Extended Bose–Hubbard model on the pyrochlore lattice at fixed chemical potential: moment bootstrap

Each site of the infinite pyrochlore lattice (corner-sharing tetrahedra) holds any number of bosons, n = b†b. A site has 6 neighbours.
H = −Σ_⟨ij⟩ (b_i†b_j + h.c.) + 3 Σ_⟨ij⟩ n_i n_j + 15 Σ n_i(n_i − 1) − 9 Σ n_i.
Bound e, the lowest energy per site over all particle numbers.

Bounds and proved ranges are rounded outwards (lower ends down, upper ends up). Gaps come from the rounded bounds.

For a first lower bound, dropping (b_i − b_j)†(b_i − b_j) ≥ 0 and n_i n_j ≥ 0 from every bond leaves 15n(n − 1) − 15n on each site. For n = 0, 1, 2, … this convex function starts 0, −15, 0, 45, so e ≥ −15.

Trial states give the upper bounds −4.07 from a mean-field product with ⟨n⟩ = 0.53 and |⟨b⟩| = 0.60; −4.28 from a product of clusters of 4 sites.

The bootstrap works with the moments of a large periodic lattice's ground state, which stays a ground state when averaged over the space group, complex conjugation and the global phase. Let 1 be a neighbour of site 0, and average over the choices. Then
e = −9⟨n⟩ + 15⟨b†²b²⟩ − 6⟨b₀†b₁⟩ + 9⟨n₀n₁⟩.
Minimizing this under constraints that the ground state obeys gives a lower bound. For any operators O, the matrix ⟨O†O′⟩ is positive (positivity), and ⟨[H, O]⟩ = 0 (stationarity). As no O can lower the energy, the matrix G(O, O′) = ½⟨O†[H, O′] + O′†[H, O]⟩ is positive too (stability). For example,
G(b, b) = 9⟨n⟩ − 30⟨b†²b²⟩ + 6⟨b₀†b₁⟩ − 18⟨n₀n₁⟩
G(b†, b†) = −9 + 69⟨n⟩ + 30⟨b†²b²⟩ − 6⟨b₀†b₁⟩ + 18⟨n₀n₁⟩
G(n, n) = 6⟨b₀†b₁⟩
G(b², b²) = −12⟨b†²b²⟩ − 60⟨b†³b³⟩ + 12⟨b₀†²b₀b₁⟩ − 36⟨b₀†²b₁†b₀²b₁⟩
G(b†b², b†b²) = −21⟨b†²b²⟩ − 81⟨b†³b³⟩ − 30⟨b†⁴b⁴⟩ + 12⟨b₀†²b₀b₁⟩ − 18⟨b₀†²b₁†b₀²b₁⟩ + 6⟨b₀†³b₀²b₁⟩ − 18⟨b₀†³b₁†b₀³b₁⟩
G(b†², b†²) = 24 + 480⟨n⟩ + 372⟨b†²b²⟩ + 60⟨b†³b³⟩ − 24⟨b₀†b₁⟩ + 144⟨n₀n₁⟩ − 12⟨b₀†²b₀b₁⟩ + 36⟨b₀†²b₁†b₀²b₁⟩
G(b, b†b²) = −21⟨b†²b²⟩ − 30⟨b†³b³⟩ + 6⟨b₀†²b₀b₁⟩ − 18⟨b₀†²b₁†b₀²b₁⟩

The first rung is positivity for the operators 1, b₀², b₀³, and b, b† and n on site 0 and its 6 neighbours. Later rungs add stationarity and stability, which grow with the moments in use, and these groups of operators with their adjoints (not counting any that the first rung has):
hops (12 operators): b_i†b_j, n_j on bonds at site 0
far (36 operators): b within two steps
cubics (62 operators): b_i, n_i b_i, n_i b_j, b_i†b_j² on the hops' bonds
pairs (25 operators): b_i², b_i b_j there
quartics (37 operators): b_i†²b_i², b_i†²b_i b_j, n_i n_j there
integers: ⟨O†(n₀ − m)(n₀ − m − 1)O′⟩ is positive, for m = 0…3 and O of degree 2 or less
Each dual certificate is checked in interval arithmetic. Its residual is controlled by a priori bounds ⟨b†ᵏbᵏ⟩ ≤ 1.5, 0.75, 0.26, 0.14, … for k = 1, 2, …, which follow from G(bᵏ, bᵏ) ≥ 0.

Each row keeps the earlier constraints. Where there was a choice, the first column shows the gap that each candidate would leave, and the best was taken. Gaps to −4.28 are relative to the size of the best trial state's hopping energy, which is 2.19.
gap if added | added | moments | largest matrix | e ≥ | gap | seconds (other candidates excluded)
– | first rung | 9 | 8 | −6.76 | 113% | 0.03
– | stationarity and stability | 29 | 8 | −6.76 | 113% | 0.03
hops 67%, far 113%, cubics 36%, pairs 113%, quartics 113%, integers 112% | cubics | 75 | 38 | −5.07 | 36% | 0.09
hops 32%, far 36%, pairs 35%, quartics 33%, integers 36% | hops | 117 | 38 | −4.97 | 32% | 0.1
far 31%, pairs 31%, quartics 26%, integers 31% | quartics | 643 | 57 | −4.84 | 26% | 2
far 23%, pairs 24%, integers 24% | far | 1199 | 57 | −4.79 | 23% | 7
pairs 22%, integers 21% | integers | 1199 | 57 | −4.75 | 21% | 7
– | pairs | 1202 | 57 | −4.74 | 21% | 9
The last rung has 59 stationarity equations. Its gap is 43% without stability, 29% without quartics, 28% without hops, 25% without cubics, 23% without far, 22% without integers and still 21% without pairs or without stationarity.

Some optimal moments of the first and last rungs follow. They are uncertified, and quantities at an optimum use their unrounded values. Extremizing a moment on the last rung, with the energy held below the best trial state's, proves a range for it. A dash marks a first-rung moment that isn't in e, or a range that wasn't calculated.
moment | first rung | last rung | proved range
⟨n⟩ | 0.75 | 0.54 | 0.42 to 0.66
⟨b†²b²⟩ | 0.000 | 0.025 | 0.005 to 0.038
⟨b₀†b₁⟩ | 0.75 | 0.40 | 0.25 to 0.44
⟨n₀n₁⟩ | 0.500 | 0.244 | –
⟨b†³b³⟩ | – | 0.0003 | –
At the last optimum, G(b, b†b²)² ≤ G(b, b) G(b†b², b†b²) reads 0.261² ≤ 2.17 × 0.149. The density is strictly between 0 and 1, which excludes a Mott insulator of integer filling. In all, −4.74 ≤ e ≤ −4.28. Fitted to the last rung's moments, the operator A ≈ b₀ + 1.18n₀b₀ − 0.29 Σ_j b_j + 0.14n₀ Σ_j b_j + 0.19 Σ_j n_j b_j has ⟨A†A⟩ = 0.0047 before rounding, against 0.54 for its first term alone, so its square is a nearly tight constraint.

With stationarity, stability, cubics, hops and quartics added, at other chemical potentials:
coefficient of Σ n | e ≥ | trial state's e | ⟨n⟩
−3/2 | −1.54 | −1.17 | 0.20 to 0.42
−33/2 | −9.82 | −9.12 | 0.61 to 0.91
−24 | −16.23 | −15.47 | 0.77 to 1.03